Free energy of a spin-1/2 Heisenberg cluster on a ring of 7

Quantum spins a, b, c, d, e, f, g of size 1/2 have H = ΣJ S·S′ = a·b + b·c + c·d + d·e + e·f + f·g + 2 a·g. With ħ and Boltzmann's constant 1, bound F = −T ln Z at T = 1.

Bounds are rounded outwards (lower ones down, upper ones up), and the gaps between them come from the printed numbers.

There are 2⁷ = 128 states. With X = S(S + 1) = 3/4, the means mₙ of Hⁿ over them are m₁ = 0, m₂ = ΣJ²XX′/3 = (6×(3/4)² + 4×(3/4)²)/3 = 15/8 and, with no triangles, m₃ = −ΣJ³XX′/6 = −(6×(3/4)² + 8×(3/4)²)/6 = −21/16. Exact integer traces give the next ones as 141/16, −1035/64, 16977/256, −45885/256.

Adding angular momenta, b·(a + c) ≥ −1, 2 a·g ≥ −3/2, d·(c + e) ≥ −1 and f·(e + g) ≥ −1, so H ≥ −9/2. Parallel spins give the ceiling 2.

Z/128 is the mean over the spectrum of φ(x) = exp(−x), whose derivatives alternate in sign. A Gauss, Radau or Lobatto rule replaces the spectrum by a few weighted nodes with the same first K moments. It fixes none, one or both of those two ends as nodes, and the others are the roots of an orthogonal polynomial. By Hermite's remainder it overestimates Z if it has a node at −9/2, and otherwise underestimates it.
K = 2: Radau gives (5/59) φ(−9/2) + (54/59) φ(5/12) ≈ 7.629 + 0.603, so F ≥ −6.961.
   Radau gives (32/47) φ(−15/16) + (15/47) φ(2) ≈ 1.739 + 0.043, so F ≤ −5.429.
K = 3: Lobatto gives (47/1326) φ(−9/2) + 0.7154 φ(−9/19) + (609/2444) φ(2) ≈ 3.191 + 1.149 + 0.034, so F ≥ −6.328.
   Gauss, from the roots of 40x² + 28x − 75, gives 0.3762 φ((−7 − √799)/20) + 0.6238 φ((−7 + √799)/20) ≈ 2.194 + 0.215, so F ≤ −5.731.
K = 4: Radau, from the roots of 812x² + 8x − 1289, gives 0.015445 φ(−9/2) + 0.46277 φ(−1.2649) + 0.5218 φ(1.255) ≈ 1.390 + 1.639 + 0.149, so F ≥ −6.009.
   Radau, from the roots of 564x² + 1142x − 357, gives 0.21903 φ(−2.3000) + 0.6135 φ(0.2752) + 0.1675 φ(2) ≈ 2.185 + 0.466 + 0.023, so F ≤ −5.835.
K = 5: Lobatto, from the roots of 1580x² + 1994x − 1571, gives 0.008018 φ(−9/2) + 0.3013 φ(−1.811) + 0.5511 φ(0.5490) + 0.1396 φ(2) ≈ 0.722 + 1.843 + 0.318 + 0.019, so F ≥ −5.918.
   Gauss, from the roots of 1868x³ + 3218x² − 6527x − 3582, gives 0.1223 φ(−2.742) + 0.4960 φ(−0.4697) + 0.3817 φ(1.489) ≈ 1.898 + 0.793 + 0.086, so F ≤ −5.873.
K = 6: Radau, from the roots of x³ + 0.88827x² − 3.5023x − 0.59296, gives 0.004139 φ(−9/2) + 0.18228 φ(−2.2993) + 0.48516 φ(−0.16376) + 0.3284 φ(1.575) ≈ 0.373 + 1.817 + 0.571 + 0.068, so F ≥ −5.892.
   Radau, from the roots of x³ + 3.09245x² − 0.720600x − 2.78458, gives 0.0766733 φ(−3.02655) + 0.3838 φ(−0.9927) + 0.4341 φ(0.9268) + 0.1054 φ(2) ≈ 1.581 + 1.036 + 0.172 + 0.014, so F ≤ −5.882.

Twenty traces took <0.01 s. Gaps are relative to −T ln 128 − F, which is 1.03 at the last row's midpoint.
K | F ≥ | F ≤ | gap
6 | −5.8920 | −5.8828 | 0.89%
7 | −5.8864 | −5.8847 | 0.17%
8 | −5.88545 | −5.88518 | 0.026%
9 | −5.885262 | −5.885228 | 0.0033%
10 | −5.8852412 | −5.8852369 | 0.00042%
11 | −5.88523799 | −5.88523760 | 3.8×10⁻⁵%
For the lower bound at K = 6, the bond-by-bond floor −6 gives −5.9012, and the floor −3.55 from a certified diagonalization gives −5.8872.

The susceptibility has χT = tr M²e^(−H/T)/Z, with M = ΣSᶻ. The same rules bound that trace, on the spectrum weighted by M², and it is divided by the opposite bound on Z. The mean of M² over all states is ΣX/3 = 7/4, that of M²H is (2/9)ΣJXX′ = 1, and higher powers of H give 103/32, 163/64, 713/64, 1211/256. With K = 12:
T | F ≥ | F ≤ | χT ≥ | χT ≤
4 | −19.655 | −19.654 | 1.500 | 1.501
2 | −10.215 | −10.214 | 1.261 | 1.262
1 | −5.886 | −5.885 | 0.869 | 0.870
1/2 | −4.253 | −4.252 | 0.462 | 0.463
1/4 | −3.785 | −3.776 | 0.26 | 0.30